Ising model on the trillium lattice, with J₁, J₂, W and h

The infinite trillium lattice has sites (2,1,−1), (0,0,0), (−1,2,1), (1,−1,2), repeated with periods (4,0,0), (0,4,0) and (0,0,4), with metric R² = x² + y² + z². Each site has a spin σ = ±1, and H = Σ J σᵢσⱼ + Σ W σᵢσⱼσₖ − Σ h σᵢ, counting each pair once, with couplings labelled by symmetry class. W acts on every image of the triangle (2,1,−1), (0,0,0), (−1,2,1) (6 per site).

class | R² | example | pairs per site
1 | 6 | (2,1,−1) to (0,0,0) | 3
2 | 14 | (0,0,0) to (3,2,1) | 6

Bound the ground-state energy per site, E₀, for (J₁, J₂, W, h) = (3, 1, 1, 2), (6, 2, −3, 5) and (8, 3, −4, 16).

With spatial averages M = ⟨σ⟩, C = ⟨σᵢσⱼ⟩ and T = ⟨σᵢσⱼσₖ⟩, the energy per site is E = 3J₁C₁ + 6J₂C₂ + 6WT − hM. An inequality that holds in every state of a small cluster can be averaged over all the cluster's symmetry images. That makes it a linear constraint on these moments in any configuration, periodic or not. Below, a, b, c, … are the values on a cluster's sites, in order, and brackets give the classes of their pairs. Each step adds a constraint that the last optimum violates, and minimizes E again. The steps were picked from a wider search, with the final certificate known.

For (3, 1, 1, 2), E = −2M + 9C₁ + 6C₂ + 6T. Term by term, E ≥ −23 at the moments (M, C₁, C₂, T) = (1, −1, −1, −1).
On the pair a (2,1,−1), b (0,0,0) [in class 1], L₁ = ⟨(1−a)(1−b)⟩ = 1 − 2M + C₁ ≥ 0. It was −2 at the last optimum; now linear programming gives E ≥ −21 at (0, −1, −1, −1).
On the equilateral triangle a (−2,1,−1), b (0,0,0), c (−1,2,1) [all pairs in class 1], ⟨(a+b+c)²⟩ = 3 + 6C₁ ≥ 1, as the sum is odd, so L₂ = 1 + 3C₁ ≥ 0. It was −2; now E ≥ −47/3 at (1/3, −1/3, −1, −1).
On (0,0,0), (3,2,1) [in class 2], L₃ = ⟨(1−a)(1−b)⟩ = 1 − 2M + C₂ ≥ 0. It was −2/3; now E ≥ −15 at (0, −1/3, −1, −1).
On (1,3,−2), (0,0,0), (3,2,1) [all pairs in class 2], (a+b+c)² ≥ 1 gives L₄ = 1 + 3C₂ ≥ 0. It was −2; now E ≥ −35/3 at (1/3, −1/3, −1/3, −1).
On the tetrahedron a (2,1,−1), b (0,0,0), c (−1,2,1), d (1,−1,2) [ac, ad, cd in class 2; abc, abd, bcd in T], ⟨(1−a)(1+b)(1−c)(1−d) + (1+a)(1+b)(1+c)(1+d)⟩ = 2 + 2M + 6C₂ + 6T, so L₅ = 1 + M + 3C₂ + 3T ≥ 0. It was −8/3; now E ≥ −19/3 at (1/3, −1/3, −1/3, −1/9).
The certificate is E + 19/3 = 2L₁ + (7/3)L₂ + 2L₅, in which no term is negative. From above, a search of periodic cells suggests σ = −1 only where z ≡ 0 mod 3 (12-site cell). Per cell 24 of 36 and 32 of 72 pairs are antiparallel, and the moments are (1/3, −1/3, 1/9, −5/9), so E₀ = −19/3.
Relative to the ordering energy (a uniformly random configuration’s energy minus this one’s), 19/3, the gap went 263%, 232%, 147%, 137%, 84%, 0, and dropping one constraint reopens it to 24% (L₁), 74% (L₂) or 84% (L₅). The simpler choice of σ = −1 only where y ≡ 0 mod 2 (4-site cell) has moments (0, −1/3, −1/3, 0), so the certificate's nonzero term is L₁ = 2/3, and it lies 2·(2/3) = 4/3 above the lower bound.

For (6, 2, −3, 5), E = −5M + 18C₁ + 12C₂ − 18T. With L₁ to L₅, E ≥ −89/3 at (1/3, −1/3, −1/3, 1).
On (2,1,−1), (0,0,0), (−1,2,1) [ab, bc in class 1; ac in 2; abc in T], L₆ = ⟨(1−a)(1−b)(1−c)⟩ = 1 − 3M + 2C₁ + C₂ − T ≥ 0. It was −2; now E ≥ −79/3 at (−1/3, −1/3, −1/3, 1).
On the sites of L₅, ⟨(1−a)(1−b)(1−c)(1−d) + (1+a)(1−b)(1+c)(1+d)⟩ = 2 − 2M + 6C₂ − 6T, so L₇ = 1 − M + 3C₂ − 3T ≥ 0. It was −8/3; now E ≥ −16 at (0, −1/3, 2/3, 1).
On a (2,1,−1), b (0,0,0), c (4,0,0), d (3,2,1), e (2,1,3), add these lines, whose means follow the arrows:
  ab + ac → 2C₁
  −(be + ce) → −2C₂
  bc − ae → 0, in a further class 3, with R² = 16
  −(abd + cde) → −2T
Over 2⁵ states the least sum is −2, so L₈ = 1 + C₁ − C₂ − T ≥ 0. It was −1; now E ≥ −13 at (0, −1/3, 1/6, 1/2).
The certificate is E + 13 = 5L₂ + 5L₇ + 3L₈. Take σ = +1 only where z ≡ 0 mod 3 (12-site cell). Per cell 24 of 36 and 32 of 72 pairs are antiparallel, and the moments are (−1/3, −1/3, 1/9, 5/9), so E₀ = −13.
Relative to the ordering energy, 13, the gap went 128%, 103%, 23%, 0, and dropping one constraint reopens it to 77% (L₂), 103% (L₇) or 23% (L₈). The simpler choice of σ = −1 only where y ≡ 0 mod 2 (4-site cell) has moments (0, −1/3, −1/3, 0), so the certificate's nonzero term is L₈ = 1, and it lies 3·1 = 3 above the lower bound.

For (8, 3, −4, 16), E = −16M + 24C₁ + 18C₂ − 24T. With L₁ to L₈, E ≥ −17 at (0, −1/3, 1/6, 1/2).
On a (2,1,−1), b (0,0,0), c (4,0,0), d (3,−2,1), e (3,2,1), f (1,−1,2), g (2,1,3), add:
  −(a + c + e) − 2(b + d + g) → −9M
  3(ac + ae + ce) + bf + df + fg → 12C₁
  ad + af + be + cf + cg + ef − (bd + bg + dg) → 3C₂
  −(abf + bdf + bfg + cdf + dfg + efg) − 3(abe + acd + ceg) → −15T
Over 2⁷ states the least sum is −9, so L₉ = 3 − 3M + 4C₁ + C₂ − 5T ≥ 0. It was −2/3; now E ≥ −16 at (0, −1/3, 0, 1/3).
The certificate is E + 16 = (9/2)L₂ + (9/4)L₆ + (19/4)L₇ + (3/2)L₉. Take σ = −1 only where 2x + 2y + z ≡ 0, 1, 2, 6, 10, 11 mod 12 (12-site cell). Per cell 24 of 36 and 36 of 72 pairs are antiparallel, which matches the optimum, so E₀ = −16.
Relative to the ordering energy, 16, the gap went 6.3%, 0, and dropping one constraint reopens it to 38% (L₂), 13% (L₆), 26% (L₇) or 6.3% (L₉). For general couplings the multipliers are (4J₁ + 6J₂ + 4W − h)/4 on L₂, (6J₂ + 12W + 3h)/8 on L₆, (18J₂ − h)/8 on L₇ and (−3J₂ − 3W)/2 on L₉. Varying J₂ alone, the proof holds for 8/9 ≤ J₂ ≤ 4. Above 4 the structure is beaten by σ = −1 only where y ≡ 0 mod 2 (4-site cell), with moments (0, −1/3, −1/3, 0).

The searches whose results were kept took 1 s.